Closed-walk bounds for the Kitaev model on the square-octagon lattice, K = (3, 1)

Spins 1/2, with their three Pauli matrices Γ, sit on the infinite square-octagon lattice (4.8²). Its 2D cell has four sites (A1 to A4), and A4(0,−1) is A4 shifted by (0,−1) cells. Each cell's six bonds form two symmetry classes:
class 1, K₁ = 3: A1–A2, A1–A3, A2–A4, A3–A4 (making squares)
class 2, K₂ = 1: A1–A4(0,−1), A2–A3(1,0) (making dimers)
A site uses a different Γ for each of its bonds in H = Σ K ΓᵢΓⱼ. Bound the ground-state energy per site, e, without assuming a flux sector.

Bounds are rounded outwards (lower ones down, upper ones up), and any percentage after “over” down. Gaps come from the printed bounds.

Kitaev's mapping turns H into free Majorana fermions with conserved bond signs uᵢⱼ = −uⱼᵢ = ±1. For the best signs, e = −⟨|ε|⟩/2, averaged over the eigenvalues ε of Mᵢⱼ = iKuᵢⱼ. Row sums show |ε| ≤ 7. The moments μₙ = ⟨εⁿ⟩ count closed walks, and odd loops cancel against their reverses. Let w₁, w₂ be the mean product of iu around these loops, from −1 (π flux) to 1:
w₁: A1–A2–A4–A3, one square a cell
w₂: A1–A2–A3(1,0)–A1(1,0)–A4(1,−1)–A3(1,−1)–A2(0,−1)–A4(0,−1), one octagon a cell
With ΣK² = 19 at A1,
  μ₂ = 19
  μ₄ = 559 + 162w₁
  μ₆ = 18631 + 9720w₁
  μ₈ = 674209 + 463968w₁ + 324w₂

Cauchy–Schwarz gives e ≥ −√μ₂/2 ≥ −2.1795. An even polynomial that touches t = |ε| from above at 4 and 5 uses more:
  40400 + 6141t² − 102t⁴ + t⁶ − 29160t = (t − 4)²(t − 5)²(101 + 18t + t²) ≥ 0.
Averaging gives 29160⟨|ε|⟩ ≤ 118692 − 6804w₁, which is at most 125496, at w₁ = −1. So e ≥ −581/270 > −2.1519.

For a trial sector, take u = 1 along each bond as listed, but −1 on A1–A2, repeated in every cell. Then w₁ = −1 and w₂ = −1, and this sector has μ₄ = 397 and μ₆ = 8911. Hölder's inequality gives e ≤ −√(μ₂³/μ₄)/2 ≤ −2.0782, and polynomials under |ε| of degree 8, 12, 16, 20 and 60 give −2.1494, −2.1510, −2.1511, −2.1511 and −2.1511. An uncertified band sum is −2.1511.

Any even polynomial above |ε| on [0, 7] bounds e from below once every loop is given its worst flux. A linear program picks one of each degree, and Sturm's theorem checks it. The last two columns describe the uncertified optimum, and unlike the others use that two loops' signs can fix a third's.
degree | loop types | e ≥ | relative gap to −2.1511 | touches at t | w₁, w₂
2 | 0 | −2.1795 | 1.3% | 4.4 | –
4 | 1 | −2.1630 | 0.55% | 4.2, 7.0 | −1
6 | 1 | −2.1514 | 0.014% | 3.6, 5.0 | −1
8 | 2 | −2.1513 | 0.0093% | 3.6, 5.0, 7.0 | −1, −1
10 | 4 | −2.1512 | 0.0046% | 3.5, 4.4, 5.1 | −1, −1
12 | 6 | −2.1512 | 0.0046% | 3.5, 4.3, 5.1, 7.0 | −1, −1
14 | 11 | −2.1512 | 0.0046% | 3.4, 3.8, 3.9, 4.8, 4.9, 5.1, 5.2 | −1, −1
16 | 22 | −2.1512 | 0.0046% | 3.4, 3.8, 3.9, 4.7, 4.8, 5.1, 7.0 | −1, −1
18 | 45 | −2.1512 | 0.0046% | 3.3, 3.4, 3.6, 3.7, 4.3, 4.5, 4.7, 4.9, 5.1, 5.2 | −1, −1
20 | 95 | −2.1512 | 0.0046% | 3.3, 3.4, 3.6, 3.7, 4.0, 4.2, 4.7, 4.9, 5.0, 5.2 | −1, −1

The best lower bound is the table's entry for degree 10, from a separate polynomial that isn't printed. So −2.1512 ≤ e ≤ −2.1511. At degree 20, and using that two loops' signs can fix a third's, w₁ ≥ −0.99 would force e ≥ −2.1490, so over 99% of those squares have π flux; and w₂ ≥ −0.2 would force e ≥ −2.1510, so over 60% of those octagons have π flux.